Bottom of the lowest band, from local energies, in a hexagonal lattice with space group P6̄m2

A particle in the infinite continuum has H = −∇² + V, where

V = −0.2 C₁ + 0.05 C₂
C₁ = cos z
C₂ = [sin x − sin y − sin(x − y)] cos 2z

The coordinates are the phases bᵢ·r of the cell's reciprocal basis, so ∇² = ∂x² + ∂x∂y + ∂y² + 0.25∂z², with energies in units of ħ²b₁²/2m. Reciprocal vectors G = (h, j, l) have integer entries, and |G|² = h² + hj + j² + 0.25l². Bound the least energy E₀, which is measured from V's mean.

Bounds are rounded outwards (lower ones down, upper ones up). Percentages come from the printed numbers.

Term by term V ≥ −(0.2×1 + 0.05×3) = −0.35, and subdividing the cell proves V ≥ v = −0.33. To improve on E₀ ≥ −0.33, write H = (∇ + ∇S)†·(∇ + ∇S) + ε, with S real and periodic. Here ε = V + ∇²S − |∇S|² is the local energy of exp(−S). The first term is nonnegative and annihilates exp(−S), so min ε ≤ E₀ ≤ max ε (Barta).

Build S from C₁ and C₂. Each symmetrized wave C below has −∇²C = tC, so its coefficient in ∇Cᵢ·∇Cⱼ is that in CᵢCⱼ times (tᵢ + tⱼ − t)/2.

wave | t | size at most
C₁ | 0.25 | 1
C₂ | 2 | 3
C₃ = cos x + cos y + cos(x − y) | 1 | 3
C₄ = cos 2z | 1 | 1
C₅ = [sin x − sin y − sin(x − y)] cos z | 1.25 | 3
C₆ = cos(2x − y) + cos(x − 2y) + cos(x + y) | 3 | 3
C₇ = [sin x − sin y − sin(x − y)] cos 3z | 3.25 | 3
C₈ = cos 2x + cos 2y + cos(2x − 2y) | 4 | 3
C₉ = cos 4z | 4 | 1
C₁₀ = [cos x + cos y + cos(x − y)] cos 4z | 5 | 3
C₁₁ = [cos(2x − y) + cos(x − 2y) + cos(x + y)] cos 4z | 7 | 3
C₁₂ = [cos 2x + cos 2y + cos(2x − 2y)] cos 4z | 8 | 3

C₁² = 1/2 + (1/2) C₄, so |∇C₁|² = 1/8 − (1/8) C₄
C₁C₂ = (1/2) C₅ + (1/2) C₇, so ∇C₁·∇C₂ = (1/4) C₅ − (1/4) C₇
C₂² = 3/4 − (1/2) C₃ + (1/2) C₆ − (1/4) C₈ + (3/4) C₉ − (1/2) C₁₀ + (1/2) C₁₁ − (1/4) C₁₂, so |∇C₂|² = 3/2 − (3/4) C₃ + (1/4) C₆ + (1/4) C₁₀ − (3/4) C₁₁ + (1/2) C₁₂

For S = s₁C₁ + s₂C₂, ε has mean −0.125 s₁² − 1.5 s₂², and its terms include C₁ times −0.2 − 0.25 s₁ and C₂ times 0.05 − 2 s₂.

The coefficients −0.8 and 0.025 would make ∇²S cancel V. Tuned for a term-by-term estimate, S = −0.35 C₁ + 0.025 C₂ gives
ε = −0.01625 − 0.1125 C₁ + 0.00046875 C₃ + 0.0153125 C₄ + 0.004375 C₅ − 0.00015625 C₆ − 0.004375 C₇ − 0.00015625 C₁₀ + 0.00046875 C₁₁ − 0.0003125 C₁₂.
The waves add up to at most 0.15875 in size, so E₀ ≥ −0.1750.

Tuned for the true minimum, S = −0.54 C₁ + 0.019 C₂ gives
ε = −0.0369915 − 0.065 C₁ + 0.012 C₂ + 0.00027075 C₃ + 0.03645 C₄ + 0.00513 C₅ − 0.00009025 C₆ − 0.00513 C₇ − 0.00009025 C₁₀ + 0.00027075 C₁₁ − 0.0001805 C₁₂.
At (π, 3π/2, π/2), ε ≈ −0.0973, and subdivision proves −0.1047 ≤ ε ≤ 0.097 everywhere.

Since min ε is concave in S, it can be maximized numerically, and then proved by subdivision. The listed waves join S in order of their terms' sizes in the last ε above. The shortfall is measured from the upper end of −0.06637 ≤ E₀ ≤ −0.06636, which Ritz's method and a Schur complement give in 745 fully symmetric functions (the ground state is positive, so it has that symmetry).

waves in S | rounded coefficients of C₁, C₂ | E₀ ≥ | relative shortfall | time
C₁ and C₂ | −0.55, 0.019 | −0.1045 | 57% | 61 ms
+ C₄, C₅ | −0.59, 0.021 | −0.0801 | 21% | 0.2 s
+ C₃, C₇, C₁₁ | −0.63, 0.023 | −0.0732 | 10% | 2.2 s
+ C₆, C₈, C₉, C₁₀, C₁₂ | −0.64, 0.023 | −0.0707 | 6.5% | 0.7 s
+ 12 more from the previous row's ε | −0.69, 0.023 | −0.0677 | 2.0% | 1.1 s

Add one wave to C₁ and C₂ and optimize again, for six of the ten others. C₃ with a rounded coefficient of 0.0039 gives E₀ ≥ −0.0990 (removing 14% of the shortfall), C₄ with 0.044 gives −0.0903 (37%), C₅ with 0.0098 gives −0.0891 (40%), C₇ with −0.0029 gives −0.0909 (36%), C₁₁ with 0.00044 gives −0.0980 (17%) and C₁₂ with −0.00045 gives −0.1004 (11%).

Second-order perturbation theory gives −0.2²×(1/2)/0.25 − 0.05²×(3/4)/2 ≈ −0.08094, which is provably too low, by about 22% of |E₀|.